Ground-state bootstrap of a loop of three Josephson junctions

Superconducting islands 1 and 2 and the ground, 0, are joined by the junctions 1–0, 1–2 and 2–0 (area 2). A junction of the default area, 1, has capacitance C and Josephson energy 10, in units of e²/2C. A further capacitance 0.5C joins 1–2. H = 4nᵀc⁻¹n + V, where c is the capacitance matrix in units of C, nⱼ = −i ∂/∂φⱼ counts Cooper pairs, with no cut-off, and
  V = −10 cos φ₁ − 20 cos φ₂ − 10 cos(φ₁ − φ₂).
Bound the ground energy E₀ on both sides.

Bounds, including derived ones, are rounded outwards (lower ones down, upper ones up). Gaps and growth factors come from the printed numbers.

Here c = [2.5, −1.5; −1.5, 3.5], so the charging energy is (28n₁² + 24n₁n₂ + 20n₂²)/13. The ground state is invariant under (φ₁, φ₂) → (−φ₁, −φ₂). For an angle θ, write i[H, θ] = 2κm with [θ, m] = i, and V′ = i[m, V]. The stationarity of m sin tθ is the recursion 2κt⟨m cos tθ m⟩ = ⟨V′ sin tθ⟩ − ½κt³⟨cos tθ⟩. For instance, at t = 1:
  θ = φ₁: κ = 28/13, m = (7n₁ + 3n₂)/7, V′ = (70 sin φ₁ + 60 sin φ₂ + 40 sin(φ₁ − φ₂))/7
    ⟨m cos θ m⟩ = (455 − 98⟨cos φ₁⟩ + 260⟨cos φ₂⟩ − 455⟨cos 2φ₁⟩ − 390⟨cos(φ₁ + φ₂)⟩ + 390⟨cos(φ₁ − φ₂)⟩ − 260⟨cos(2φ₁ − φ₂)⟩)/392
  θ = φ₁ − φ₂: κ = 24/13, m = (2n₁ − n₂)/3, V′ = (20 sin φ₁ − 20 sin φ₂ + 30 sin(φ₁ − φ₂))/3
    ⟨m cos θ m⟩ = (195 + 130⟨cos φ₁⟩ + 130⟨cos φ₂⟩ − 36⟨cos(φ₁ − φ₂)⟩ − 130⟨cos(2φ₁ − φ₂)⟩ − 130⟨cos(φ₁ − 2φ₂)⟩ − 195⟨cos(2φ₁ − 2φ₂)⟩)/144
  θ = φ₂: κ = 20/13, m = 0.6n₁ + n₂, V′ = 6 sin φ₁ + 20 sin φ₂ − 4 sin(φ₁ − φ₂)
    ⟨m cos θ m⟩ = 3.25 + 0.65⟨cos φ₁⟩ − 0.25⟨cos φ₂⟩ − 0.975⟨cos(φ₁ + φ₂)⟩ + 0.975⟨cos(φ₁ − φ₂)⟩ − 3.25⟨cos 2φ₂⟩ − 0.65⟨cos(φ₁ − 2φ₂)⟩

For a real periodic F, H is the local energy ε = (H exp F)/exp F plus a positive form in the operators ∂ⱼ − ∂ⱼF. Take
  F = 1.1 cos φ₁ + 2.2 cos φ₂ + 1.3 cos(φ₁ − φ₂)
  ∂₁F = −1.1 sin φ₁ − 1.3 sin(φ₁ − φ₂)
  ∂₂F = −2.2 sin φ₂ + 1.3 sin(φ₁ − φ₂)
  ε = (−4281 − 6104 cos φ₁ − 11944 cos φ₂ + 847 cos 2φ₁ + 1452 cos(φ₁ + φ₂) − 6392 cos(φ₁ − φ₂) + 2420 cos 2φ₂ + 1144 cos(2φ₁ − φ₂) + 1144 cos(φ₁ − 2φ₂) + 1014 cos(2φ₁ − 2φ₂))/650
A sum of squares proves ε ≥ −32.29, so E₀ ≥ −32.29. With more harmonics,
  F = 1.52 cos φ₁ + 2.9 cos φ₂ − 0.15 cos(φ₁ + φ₂) + 1.75 cos(φ₁ − φ₂) − 0.07 cos 2φ₂ − 0.15 cos(2φ₁ − φ₂) − 0.14 cos(φ₁ − 2φ₂)
  ε = (−778673 − 520844 cos φ₁ − 1097400 cos φ₂ + 142528 cos 2φ₁ + 216500 cos(φ₁ + φ₂) − 600840 cos(φ₁ − φ₂) + 407256 cos 2φ₂ + 5400 cos 3φ₁ − 45180 cos(2φ₁ + φ₂) + 147280 cos(2φ₁ − φ₂) − 82368 cos(φ₁ + 2φ₂) + 168368 cos(φ₁ − 2φ₂) − 38080 cos 3φ₂ − 50160 cos(3φ₁ − φ₂) + 4050 cos(2φ₁ + 2φ₂) + 188194 cos(2φ₁ − 2φ₂) + 3360 cos(φ₁ + 3φ₂) − 66640 cos(φ₁ − 3φ₂) + 980 cos 4φ₂ − 52500 cos(3φ₁ − 2φ₂) − 39620 cos(2φ₁ − 3φ₂) + 2744 cos(φ₁ − 4φ₂) + 4725 cos(4φ₁ − 2φ₂) + 3780 cos(3φ₁ − 3φ₂) + 2940 cos(2φ₁ − 4φ₂))/65000
Now ε ≥ −31.98, so E₀ ≥ −31.98.

At level L, an operator O combines products of up to L of V's exponentials, and of up to L − 1 with one nⱼ. Every state has ⟨O†O⟩ ≥ 0, and the ground state is stationary and has ⟨O†[H, O]⟩ ≥ 0 too. The least and greatest ⟨H⟩ that they allow bound E₀, by exactly checked semidefinite duals. The gap is from the lower bound to the best trial energy, relative to the zero-point energy, E₀ − min V ≈ 8.16.

L | operators | lower, from ⟨O†O⟩ alone | lower | upper | gap | seconds
1 | 9 | −32.21 | −32.18 | none | 0.042 | 0.09
2 | 33 | −31.8441 | −31.83906 | −31.15 | 1.2×10⁻⁴ | 0.4
3 | 75 | −31.83838 | −31.838088 | −31.8328 | 1.5×10⁻⁶ | 6

Trial states give E₀ ≤ −30.88 (a product state) and E₀ ≤ −31.838076 (all |nⱼ| ≤ 15). With constraints left out at level 2:

restriction | lower | distance from the best trial energy grows by
no exponential multiplies an nⱼ | −31.878 | ×41
⟨O†[H, O]⟩ ≥ 0 only at level 1, stationarity kept | −31.8440 | ×6.0
no new operator uses φ₁ | −31.8398 | ×1.8
no new operator uses φ₁ − φ₂ | −31.8401 | ×2.1
no new operator uses φ₂ | −31.8412 | ×3.2

The constraints bound other means too. The last two columns are uncertified.

mean of | certified at level 2, with ⟨H⟩ ≤ the trial energy | an optimum of ⟨O†O⟩ ≥ 0 at level 1 | product state
cos φ₁ | [0.87357, 0.87371] | 0.87 | 0.88
cos(φ₁ − φ₂) | [0.88226, 0.88240] | 0.88 | 0.81
cos φ₂ | [0.91196, 0.91204] | 0.91 | 0.92
n₁² | [1.1685, 1.1698] | 1.05 | 0.99
n₁n₂ | [−0.64798, −0.64719] | −0.58 | 0 within 10⁻⁴
n₂² | [1.71499, 1.71584] | 1.57 | 1.47

O = −0.5 sin φ₁ + 0.4 sin φ₂ − sin(φ₁ − φ₂) has zero mean, ⟨O[H, O]⟩ ≤ 3.183 and ⟨O²⟩ ≥ 0.423, so E₁ − E₀ ≤ 7.525 (diagonalization gives 7.360). With a flux phase of π/2 on junction 1–2 instead, level 2 and a trial state put E₀ in [−27.63132, −27.63059], higher by at least 4.20. With a flux phase of π on junction 1–2 instead, level 2 and a trial state put E₀ in [−17.4522, −17.4463], higher by at least 14.3. The harmonic approximation min V + ½Σω, with min V ≈ −40 and ω ≈ 7.84, 8.94, gives −31.61, which is provably too high.